Slowest relaxation of a stirred mixture of 4 species

N particles react by
A + B ⇌ A + C, k = 1 forward, 3 back
A + D ⇌ B + C, k = 3 forward, 2 back
A + D ⇌ 2C, k = 1 forward, 2 back
2B ⇌ B + C, k = 1 forward, 3 back
B + D ⇌ C + D, k = 1 forward, 3 back
at rates k·nn′/N, or k·n(n − 1)/N for like reactants. Bound the master equation's least nonzero decay rate Δ, over all compositions, as N → ∞.

All bounds are rounded outwards (lower ones down, upper ones up). The percentage width comes from the printed bounds.

Write dp/dt = −Hp/N. Detailed balance holds at A:B:C:D = 2:3:1:1, so H is similar to a sum of positive terms hᵢⱼ, one for each pair of particles. It conserves n(B) + n(C) + 2n(D). Two particles: H = [[1,−3], [−1,3]] on AB,AC; H = [[4,0,−2,−4], [0,2,−3,0], [−3,−2,5,0], [−1,0,0,4]] on AD,BB,BC,CC; H = [[1,−3], [−1,3]] on BD,CD; and H = 0 on any other pair. So a pair term has norm 8.

Upper bounds. The fractions obey a′ = −4ad + 2bc + 2c², b′ = −ab + 3ac + 3ad − b² + bc − bd + 3cd, c′ = ab − 3ac + 5ad + b² − 5bc + bd − 4c² − 3cd, d′ = −4ad + 2bc + 2c². Near an equilibrium, linear observables are eigenfunctions up to an error of order 1/√N, so each nonzero eigenvalue x of the linearized dynamics is at least Δ. Among the species present, its matrix is minus the Jacobian. For absent species it is instead minus the rate matrix of one such particle in that background, which counts as lost when a reaction leaves two of them. A search for equilibria with low x gave these examples. By composition A:B:C:D,
1:0:0:0 has [[0,0,0,0], [0,1,−3,0], [0,−1,3,0], [0,0,0,4]], x²(x − 4)² = 0, so Δ ≤ 4.
0:0:0:1 has [[4,0,0,0], [0,1,−3,0], [0,−1,3,0], [0,0,0,0]], x²(x − 4)² = 0, so Δ ≤ 4.
8:18:6:9 has [[36,−12,−60,32], [−27,47,−69,−24], [−45,−23,189,−40], [36,−12,−60,32]]/41, x²(1681x² − 12464x + 17632) = 0, so Δ ≤ 1.904.
2:3:1:1 has [[4,−2,−10,8], [−3,8,−12,−6], [−5,−4,32,−10], [4,−2,−10,8]]/7, x²(49x² − 364x + 520) = 0, so Δ ≤ (26 − 2√39)/7 ≤ 1.931.
1:3:1:2 has [[8,−2,−10,4], [−6,8,−12,−3], [−10,−4,32,−5], [8,−2,−10,4]]/7, x²(49x² − 364x + 520) = 0, so Δ ≤ (26 − 2√39)/7 ≤ 1.931.

Lower bounds. H² sums products of pair terms that coincide (≥ 0), share one particle (T) or are disjoint (R ≥ 0). If T + tR ≥ κH for n particles and some fixed t, averaging over the n-subsets of N particles gives T + tR(n − 3)/(N − 3) ≥ κH(N − 2)/(n − 2). For large N the left side is at most H², so Δ ≥ κ/(n − 2). For n = 3, κ is the least generalized eigenvalue away from the zero mode. On the classes of connected states on which H acts, leaving out repeated spectra:
AAB,AAC: H = [[2,−6], [−2,6]], T = [[8,−24], [−8,24]], κ = 4
AAD,ABB,ABC,ACC: H = [[8,0,−2,−4], [0,4,−6,0], [−6,−4,9,−6], [−2,0,−1,10]], T = [[32,4,−12,−28], [18,22,−45,36], [−36,−30,70,−78], [−14,4,−13,70]], 6κ³ − 97κ² + 455κ − 562 = 0, κ = 1.944
ABD,ACD,BBB,BBC,BCC,CCC: H = [[6,−6,0,−4,−4,0], [−2,10,0,0,−4,−12], [0,0,6,−6,0,0], [−3,0,−6,12,−6,0], [−1,−3,0,−2,14,0], [0,−1,0,0,0,12]], T = [[30,−60,12,−28,0,72], [−20,86,0,12,−52,−168], [9,0,42,−66,36,0], [−21,27,−66,120,−114,0], [0,−39,12,−38,130,0], [2,−14,0,0,0,96]], κ⁵ − 34κ⁴ + 425κ³ − 2369κ² + 5504κ − 3328 = 0, κ = 0.9024
So Δ ≥ 0.902.
For n = 4, t = 1, κ is the least generalized eigenvalue away from the zero mode. On the classes of connected states on which H acts, leaving out repeated spectra:
AAAB,AAAC: H = [[3,−9], [−3,9]], T + R = [[24,−72], [−24,72]], κ = 8
AAAD,AABB,AABC,AACC: H = [[12,0,−2,−4], [0,6,−9,0], [−9,−6,13,−12], [−3,0,−2,16]], T + R = [[96,8,−24,−56], [54,64,−126,108], [−108,−84,196,−276], [−42,12,−46,224]], 15κ³ − 484κ² + 4668κ − 12944 = 0, κ = 4.829
AABD,AACD,ABBB,ABBC,ABCC,ACCC: H = [[11,−9,0,−4,−4,0], [−3,17,0,0,−4,−12], [0,0,9,−9,0,0], [−6,0,−9,17,−12,0], [−2,−6,0,−4,21,−9], [0,−2,0,0,−1,21]], T + R = [[116,−192,24,−60,−12,144], [−64,276,0,24,−92,−324], [36,0,120,−180,108,0], [−90,108,−180,338,−378,108], [−6,−138,36,−126,408,−306], [8,−54,0,4,−34,378]], κ = 3.364
the 9 states connected to AADD: κ = 2.441
So Δ ≥ 1.22.

Lower bounds on Δ as n grows. Knabe's version uses only the n-particle gap ε and the pair term's norm, and the other columns are κ/(n − 2):
n | largest matrix | gap ε of H ≥ | Knabe (ε − 8)/(n − 2) | t = 0 | t = 1 | t = 100 | seconds
3 | 6 | 3.822 | none | 0.902 | 0.902 | 0.902 | 0.04
4 | 9 | 5.556 | none | 1.05 | 1.22 | 1.65 | 0.05
5 | 12 | 7.419 | none | 1.13 | 1.40 | 1.73 | 0.07
7 | 20 | 11.3 | 0.66 | 1.21 | 1.59 | 1.79 | 0.1
10 | 36 | 17.09 | 1.13 | 1.26 | 1.71 | 1.834 | 0.2
15 | 72 | 26.65 | 1.43 | 1.30 | 1.78 | 1.859 | 0.4
25 | 182 | 45.7 | 1.63 | 1.32 | 1.836 | 1.877 | 2

So 1.877 ≤ Δ ≤ 1.904, a width of 1.4% of the upper bound. A worst state (uncertified) at n = 25, t = 100 has mean composition 20:45:15:20%, against 19.5:43.9:14.6:22.0% for the best equilibrium above.